O(4) quantum rotors on the honeycomb lattice

Each site of the infinite honeycomb lattice has a unit vector n with 4 components, whose squared angular momentum L² has levels l(l + 2). A site has 3 neighbours.
H = ½ Σ L_i² − 3 Σ_⟨ij⟩ n_i·n_j.
Bound the ground-state energy per site, e.

Bounds are rounded outwards (lower ones down, upper ones up). Gaps come from the printed bounds.

Write the coupling as −(9/2)n·γn, where the matrix γ has 1/3 on bonds. Then −1 ≤ γ ≤ 1, and dropping L² gives e ≥ −9/2. Next give each bond the share |γ_ij| of its ends' kinetic energy. Its ground state is rotation invariant, and there it is |γ_ij| times the pendulum L² − 9 cos θ, with cos θ = n_i·n_j, which is tridiagonal on the zonal harmonics C_l, since cos θ C_l = ((l + 2)C_(l+1) + l C_(l−1))/(2l + 2). Its off-diagonal entries are negative, so putting any positive numbers in place of the C_l bounds it by the least ratio of a row's value to its C_l. Successive ratios C_l/C_(l−1) = 0.441, 0.277, 0.187, 0.16, 1, 1, … give at least −3.972. The shares add up to ½ per site, so e ≥ −1.986.

Completing a square gives L_i² ≥ div F_i − F_i² for any tangent field F_i. For a matrix B = b(γ), let F_i be the part of (Bn)_i tangent to the sphere, and s = n_i·(Bn)_i. Then L_i² ≥ 3(B_ii − s) + s² − (Bn)_i², and s² − 3s ≥ −9/4. What is left of H is a quadratic form in unit vectors, which its extreme eigenvalue bounds, so
e ≥ (3/2) tr b − 9/8 − ½ max(b² + 9γ),
with the trace taken per site and the maximum over −1 ≤ γ ≤ 1. Closed walks give tr γ² = 3/3² = 1/3, tr γ⁴ = 15/3⁴ and tr γ⁶ = 93/3⁶, while tr γ = tr γ³ = tr γ⁵ = 0.
b = 2.63 − 1.71γ has tr b = 2.63 and b² + 9γ = 6.9169 + 0.0054γ + 2.9241γ² ≤ 9.847, so e ≥ −2.104.
b = 3 − 1.75γ − 0.71γ² has tr b = 829/300 and b² + 9γ = 9 − 1.5γ − 1.1975γ² + 2.485γ³ + 0.5041γ⁴ ≤ 9.292, so e ≥ −1.626.
b = 3.03 − 1.49γ − 0.69γ² − 0.43γ³ has tr b = 2.8 and b² + 9γ = 9.1809 − 0.0294γ − 1.9613γ² − 0.5496γ³ + 1.7575γ⁴ + 0.5934γ⁵ + 0.1849γ⁶ ≤ 9.182, so e ≥ −1.516.
The spherical model's b = √(9 − 9γ) has tr b ≥ 2.8330 by Gauss quadrature, so e ≥ −1.376, which is the spin-wave energy less 9/8.

From above, independent rotors with |ψ|² = exp(κ cos θ) have ⟨cos θ⟩ = m(κ) = I₂(κ)/I₁(κ) and energy (3/8)κm − (9/2)m². At κ = 4.7, m = 0.7032 and e ≤ −0.985. The bound from a Jastrow state, |ψ|² = exp(−0.42 × potential energy), is only −0.658.

The table collects the lower bounds, by the degree of b. Gaps to −0.985 are relative to the best trial state's |e|, 0.985.
method | e ≥ | gap | seconds
single bonds | −1.986 | 102% | –
degree 1 | −2.104 | 114% | 0.004
degree 2 | −1.626 | 65% | 0.007
degree 3 | −1.516 | 54% | 0.005
degree 5 | −1.418 | 44% | 0.01
degree 8 | −1.391 | 41% | 0.04
square root | −1.376 | 40% | 0.06
So −1.376 ≤ e ≤ −0.985. Second-order perturbation theory gives −(3/2 × 9)/12 ≈ −1.125, which isn't excluded. Spin waves give −9/2 + 3/2 × 2.833 ≈ −0.25, above a trial state.

With the coupling scaled, and the better lower bound's gap relative to the size of the upper bound:
factor | e ≥ (bonds) | e ≥ (square root) | e ≤ | state | gap
1/8 | −0.0517 | −0.0234 | −0.0171 | Jastrow | 37%
1/4 | −0.1958 | −0.0929 | −0.0649 | Jastrow | 43%
1/2 | −0.671 | −0.371 | −0.222 | Jastrow | 67%
2 | −5.17 | −4.12 | −3.60 | product | 14%
4 | −12.30 | −10.63 | −9.95 | product | 6.8%
16 | −59.97 | −56.13 | −54.94 | product | 2.2%